Masses 1, 1 and 5 with charges 1, 1 and 2 in a 3D trap, at coupling 0.2

In the 3D continuum (ħ = 1), with no exchange symmetry imposed,
H = p₁²/2 + p₂²/2 + p₃²/10 + r₁²/2 + r₂²/2 + r₃² + 0.2/r₁₂ + 0.4/r₁₃ + 0.4/r₂₃.
Bound the lowest energy E.

Final and intermediate bounds are rounded outwards (lower ones down, upper ones up), with their coefficients rounded in the safe direction. Gaps come from the printed bounds.

1. No repulsion. Dropping the positive repulsion leaves independent oscillators, so E ≥ (3/2)(1 + 1 + √10/5) ≥ 3.948.

2. Tangents. By convexity in r², g/r ≥ 3g/(2d) − gr²/(2d³):
d = 2: 0.2/r₁₂ ≥ 0.15 − 0.025r₁₂²/2
d = 1.5: 0.4/r₁₃ ≥ 0.4 − 0.119r₁₃²/2
d = 1.5: 0.4/r₂₃ ≥ 0.4 − 0.119r₂₃²/2
The potential is then at least 0.95 + Σ Kᵢⱼrᵢ·rⱼ/2, with K = [0.856, 0.025, 0.119; 0.025, 0.856, 0.119; 0.119, 0.119, 1.762].

3. A sum of squares. For symmetric B and the mass matrix M, Σ ‖(∇ⱼ + (Br)ⱼ)ψ‖²/(2mⱼ) ≥ 0 says that the kinetic energy plus r·BM⁻¹Br/2 is at least (3/2)Σ Bᵢᵢ/mᵢ. B = [0.92, 0.01, 0.08; 0.01, 0.92, 0.08; 0.08, 0.08, 2.95] leaves
K − BM⁻¹B = [0.00822, 0.00532, −0.0026; 0.00532, 0.00822, −0.0026; −0.0026, −0.0026, 0.0087],
which is diagonally dominant, hence nonnegative. Dropping it, E ≥ 0.95 + (3/2)(0.92 + 0.92 + 2.95/5) = 4.595.

4. A Gaussian trial state. In exp(−r·Cr/20), ⟨pᵢ²⟩ = 0.15Cᵢᵢ, and each Cartesian component has the covariance 5C⁻¹. A component of rᵢⱼ has the variance σ² = 5(C⁻¹ᵢᵢ + C⁻¹ⱼⱼ − 2C⁻¹ᵢⱼ), and ⟨1/rᵢⱼ⟩ = √(2/π)/σ. Take C = [9, 0, 1; 0, 9, 1; 1, 1, 29], whose leading minors are 9, 81, 2331, with C⁻¹ = [260, 1, −9; 1, 260, −9; −9, −9, 81]/2331.
Kinetic energy: 0.075(9 + 9 + 29/5) = 1.785
Trap: (15/2)(260 + 260 + 2·81)/2331 ≤ 2.1944
Repulsion: √(932.4/π)·(0.2/√518 + 0.4/√359 + 0.4/√359) ≤ 0.8788
So E ≤ 1.785 + 2.1944 + 0.8788 ≤ 4.859.

Result: 4.595 ≤ E ≤ 4.859. The gap is 29.0% of the trial energy's rise above step 1, 0.911.

Second case. With no exchange symmetry imposed,
H = p₁²/2 + p₂²/2 + p₃²/10 + r₁²/2 + r₂²/2 + r₃² + 0.5/r₁₂ + 1/r₁₃ + 1/r₂₃.

1. No repulsion. As in the last case.

2. Tangents. By convexity in r², g/r ≥ 3g/(2d) − gr²/(2d³):
d = 2: 0.5/r₁₂ ≥ 0.375 − 0.063r₁₂²/2
d = 1.6: 1/r₁₃ ≥ 0.9375 − 0.245r₁₃²/2
d = 1.6: 1/r₂₃ ≥ 0.9375 − 0.245r₂₃²/2
The potential is then at least 2.25 + Σ Kᵢⱼrᵢ·rⱼ/2, with K = [0.692, 0.063, 0.245; 0.063, 0.692, 0.245; 0.245, 0.245, 1.51].

3. A sum of squares. B = [0.82, 0.03, 0.18; 0.03, 0.82, 0.18; 0.18, 0.18, 2.67] leaves
K − BM⁻¹B = [0.01222, 0.00732, −0.00412; 0.00732, 0.01222, −0.00412; −0.00412, −0.00412, 0.01942],
which is diagonally dominant, hence nonnegative. Dropping it, E ≥ 2.25 + (3/2)(0.82 + 0.82 + 2.67/5) = 5.511.

4. A Gaussian trial state. Take C = [8, 0, 2; 0, 8, 2; 2, 2, 26], whose leading minors are 8, 64, 1600, with C⁻¹ = [204, 4, −16; 4, 204, −16; −16, −16, 64]/1600.
Kinetic energy: 0.075(8 + 8 + 26/5) = 1.59
Trap: (15/2)(204 + 204 + 2·64)/1600 = 2.5125
Repulsion: √(640/π)·(0.5/√400 + 1/√300 + 1/√300) ≤ 2.0050
So E ≤ 1.59 + 2.5125 + 2.0050 ≤ 6.108.

Result: 5.511 ≤ E ≤ 6.108. The gap is 27.6% of the trial energy's rise above step 1, 2.16.

Third case. With no exchange symmetry imposed,
H = p₁²/2 + p₂²/2 + p₃²/10 + r₁²/2 + r₂²/2 + r₃² + 1/r₁₂ + 2/r₁₃ + 2/r₂₃.

1. No repulsion. As in the last case.

2. Tangents. By convexity in r², g/r ≥ 3g/(2d) − gr²/(2d³):
d = 2: 1/r₁₂ ≥ 0.75 − 0.125r₁₂²/2
d = 1.8: 2/r₁₃ ≥ 1.6666 − 0.343r₁₃²/2
d = 1.8: 2/r₂₃ ≥ 1.6666 − 0.343r₂₃²/2
The potential is then at least 4.0832 + Σ Kᵢⱼrᵢ·rⱼ/2, with K = [0.532, 0.125, 0.343; 0.125, 0.532, 0.343; 0.343, 0.343, 1.314].

3. A sum of squares. B = [0.71, 0.08, 0.27; 0.08, 0.71, 0.27; 0.27, 0.27, 2.41] leaves
K − BM⁻¹B = [0.00692, −0.00318, −0.00044; −0.00318, 0.00692, −0.00044; −0.00044, −0.00044, 0.00658],
which is diagonally dominant, hence nonnegative. Dropping it, E ≥ 4.0832 + (3/2)(0.71 + 0.71 + 2.41/5) ≥ 6.936.

4. A Gaussian trial state. Take C = [7, 1, 3; 1, 7, 3; 3, 3, 23], whose leading minors are 7, 48, 996, with C⁻¹ = [152, −14, −18; −14, 152, −18; −18, −18, 48]/996.
Kinetic energy: 0.075(7 + 7 + 23/5) = 1.395
Trap: (15/2)(152 + 152 + 2·48)/996 ≤ 3.0121
Repulsion: √(398.4/π)·(1/√332 + 2/√236 + 2/√236) ≤ 3.5503
So E ≤ 1.395 + 3.0121 + 3.5503 ≤ 7.958.

Result: 6.936 ≤ E ≤ 7.958. The gap is 25.5% of the trial energy's rise above step 1, 4.01.